Weighted clusters for the spin-1/2 ring-exchange model on a modulated checkerboard lattice, J = (0.5, 0.5, 0.3, 1), K = 1

Spins 1/2 sit on an infinite checkerboard lattice with a periodic pattern of couplings. Its 2D cell has four sites (A1, A2, B1, B2), and B1(1,0) is B1 shifted by (1,0) cells. Each cell's twelve bonds form four symmetry classes:
class 1, J₁ = 0.5: A1–B1, A1–B1(1,0), A2–B2, A2–B2(1,0) (making chains)
class 2, J₂ = 0.5: A1–A2, A1–A2(0,1) (making chains)
class 3, J₃ = 0.3: A1–B2, A1–B2(1,1), A2–B1, A2–B1(1,−1) (making chains)
class 4, J₄ = 1: B1–B2, B1–B2(0,1) (making chains)
H = Σ J Sᵢ·Sⱼ + K Σ R counts each bond once, with K = 1 and ħ = 1. Each cell has a term R on the rings A1–A2–B2(1,0)–B1(1,0) and A1–A2(0,1)–B2(0,1)–B1. It is the cyclic permutation of the four spins plus its inverse. Bound the ground-state energy per site, e.

Bounds are rounded outwards (lower ones down, upper ones up). Unless stated otherwise, gaps and percentages come from the printed numbers.

Let c₁, c₂, c₃, c₄ be the means of ⟨S·S⟩ over each class and r that of ⟨R⟩ over the rings. Then e = 0.5 c₁ + 0.25 c₂ + 0.3 c₃ + 0.5 c₄ + 0.5 r. One bond has S·S = −3/4, 1/4 at total spin 0, 1, with levels −0.375, 0.125 in classes 1 and 2; −0.225, 0.075 in class 3; −0.75, 0.25 in class 4. R lies between −2 and 2. Term by term, e ≥ −(3/2) × 0.375 − 0.225 − (1/2) × 0.75 − (1/2) × 2 = −2.1625.

Any state bounds e from above. These repeat a unit along the given cell vectors, perhaps with commuting or disjoint gates on top, so that interval arithmetic can evaluate them on the infinite lattice.
optimized unit | repeated by | e ≤
four unentangled spins | (1,0) (0,1) | −0.3339
one 16-site cluster | (2,1) (0,2) | −0.7239
one 16-site cluster joined by three 4-site gates | (2,1) (0,2) | −0.7461

For Anderson's cluster bound, spread one cell's total couplings, 2 for c₁, 1 for c₂, 1.2 for c₃, 2 for c₄ and 2 for r, over the matching terms in a cluster, to make an operator W. Averaged over its symmetry copies, ⟨W⟩ = 4e in the ground state, so e ≥ λ/4 for its lowest eigenvalue λ. The weights can be tuned, and other terms added with weights that cancel over equivalent places, since neither changes that average. These are six of 49 clusters tried with tuned weights, each the best trade-off of bound and simplicity in its size range, except V, picked as a weaker contrast:
I, B1 with four of its six neighbours and two further sites: B1, A1, A1(−1,0), B2, B2(0,1), A2(−1,0), A2(0,1)
II, B1 with its six neighbours and two further sites: B1, A1, A1(−1,0), B2, B2(0,1), A2, A2(−1,1), A2(−1,0), A2(0,1)
III, B1 with its six neighbours and four further sites: B1, A1, A1(−1,0), B2, B2(0,1), A2, A2(−1,1), A2(−1,0), A2(0,1), B1(1,0), B1(−1,0)
IV, B1 with its six neighbours and six further sites: B1, A1, A1(−1,0), B2, B2(0,1), A2, A2(−1,1), A2(−1,0), A2(0,1), B1(1,0), B1(−1,0), B2(1,0), B2(−1,1)
V, A1 with its six neighbours and six further sites: A1, A2, A2(0,1), B1, B1(1,0), B2, B2(1,1), B2(1,0), B2(0,1), A1(0,1), A1(0,−1), B1(0,1), B1(1,−1)
VI, a class-1 bond with its eight neighbours and four further sites: A1, B1, A2, B2, A2(0,1), B1(1,0), B2(1,1), B2(0,1), A1(−1,0), A2(−1,1), A1(0,1), B1(0,1), A2(−1,0), B2(1,0)

The table has certified lower bounds on e, with the number of free weights in brackets. The gap is from a row's best bound to the best trial state's energy, relative to 0.8711, that state's depth below the infinite-temperature energy 0.125.
cluster | sites | bonds by class | equal weights | tuned weights | added pair terms | added four-site terms | gap | seconds
I | 7 | 4+2+2+2 | −1.1286 | −1.0947 (1) | −1.0770 (2) | none free | 38% | <0.1
II | 9 | 6+4+4+2 | −1.1464 | −1.0479 (4) | −1.0373 (7) | −1.0120 (25) | 31% | 0.2
III | 11 | 8+4+6+2 | −1.1505 | −1.0399 (6) | −1.0280 (11) | −1.0047 (38) | 30% | 1
IV | 13 | 10+4+6+4 | −1.1175 | −0.9905 (9) | −0.9822 (20) | not run | 27% | 2
V | 13 | 8+4+8+6 | −1.1805 | −1.0619 (9) | −1.0523 (21) | not run | 35% | 2
VI | 14 | 10+5+8+5 | −1.1203 | −1.0004 (26) | −0.9919 (65) | not run | 28% | 17
On IV, tuned weights close 34% of the gap from −1.1175 and added pair terms 2.2%. The 11 sites of III beat the 13 of V by 0.0476.

Number the sites of IV from 1 to 13. Each row's terms share its weight evenly.
for | terms | equal weight | mean in a ground state of that W | tuned weight
c₁ | 1–2, 1–3 | 0.4 | −0.094 | 2.04
c₁ | 2–10, 3–11 | 0.4 | −0.149 | 0.31
c₁ | 4–6, 5–7 | 0.4 | −0.189 | 0.51
c₁ | 4–8, 5–9 | 0.4 | −0.387 | −0.69
c₁ | 6–12, 7–13 | 0.4 | −0.270 | −0.17
c₂ | 2–6, 3–7 | 0.5 | −0.039 | 0.53
c₂ | 2–9, 3–8 | 0.5 | −0.162 | 0.47
c₃ | 1–6, 1–7 | 0.4 | −0.062 | 1.1
c₃ | 2–4, 3–5 | 0.4 | −0.152 | 0.1
c₃ | 8–11, 9–10 | 0.4 | −0.068 | 0
c₄ | 1–4, 1–5 | 1 | −0.260 | 2.27
c₄ | 10–12, 11–13 | 1 | −0.475 | −0.27
r | 2–9–5–1, 3–8–4–1 | 1 | −1.373 | 1.47
r | 2–6–12–10, 3–7–13–11 | 1 | −1.713 | 0.53
Equal weights let r be −1.713 on 2–6–12–10 but −1.373 on the equivalent 2–9–5–1. Tuning gives these two terms the weights 0.27 and 0.74, and both means become −1.399 in a mixture of the tuned W's lowest states. For total Sᶻ = 1/2, 3/2, 5/2, 7/2, 9/2, W's lowest levels are −3.9618, −3.9486, −3.9157, −3.7823, −3.0137, and no other sector goes below the least of them. With these rounded weights, interval Cholesky factorization proves W ≥ −3.9619, so e ≥ −0.9905.

That optimum still tells apart operators that the lattice makes equivalent. Added terms equalize the sets (a), (b) and (c) in turn, each the best of up to four tried, using six of the eleven further free weights.
set | added terms | mean just before its turn | weight
(a) | S·S on 1–8, 1–9 | 0.140 | −0.36
(a) | S·S on 2–5, 3–4 | 0.172 | 0.48
(a) | S·S on 2–12, 3–13 | 0.140 | −0.42
(a) | S·S on 6–10, 7–11 | 0.207 | 0.3
(b) | S·S on 2–7, 3–6 | −0.051 | −0.22
(b) | S·S on 2–8, 3–9 | −0.0004 | 0.22
(c) | S·S on 1–12, 1–13 | 0.005 | 0.11
(c) | S·S on 4–10, 5–11 | −0.056 | −0.13
(c) | S·S on 4–11, 5–10 | 0.004 | 0.02
The 14 earlier weights are now 1.78, 0.42, 0.39, −0.58, −0.01, 0.63, 0.37, 0.96, 0.19, 0.05, 2.07, −0.07, 1.53, 0.47. With this rounding, W ≥ −3.9313, so e ≥ −0.9829, a gain of 0.0076. With unrounded weights, the three steps bring 70%, 18% and 12% of the gain. The table's −0.9822 comes from a separate certificate, with all 20 free weights tuned to seven decimals.

The best lower bound is the table's entry for IV with added pair terms, whose certificate isn't printed. So −0.9822 ≤ e ≤ −0.7461, which is 0.4122 to 0.6483 below the unentangled state's −0.3339. Diagonalizing 20 sites with periods (2,−1) (1,2) gives an uncertified −0.8213.
uncertified mean | optimum of cluster IV | best trial state | difference × coefficient in e
c₁ | −0.1905 | −0.1488 | 0.0209
c₂ | −0.2003 | −0.1546 | 0.0114
c₃ | −0.0549 | −0.0349 | 0.0060
c₄ | −0.2451 | −0.2298 | 0.0077
r | −1.3955 | −1.0155 | 0.1900
The last column adds up to 0.2360, which differs from cluster IV's gap of 0.2361 owing to rounding.

Retuning cluster IV, without added terms, at other values of K gives these bounds, beside some of its uncertified means:
K | e ≥ | r
0.25 | −0.4767 | −1.29
0.5 | −0.6439 | −1.37
0.75 | −0.8162 | −1.39
1.25 | −1.1659 | −1.41
1.5 | −1.3421 | −1.41
2 | −1.6959 | −1.42
Used as a trial state at another K, the original ground state has energy e + (0.5 r)(K − 1), which can't be below that row's bound. Since e ≤ −0.7461, K = 2 gives r ≥ (−1.6959 + 0.7461)/0.5 ≥ −1.900 and K = 0.25 gives r ≤ (−0.4767 + 0.7461)/(−0.375) ≤ −0.718.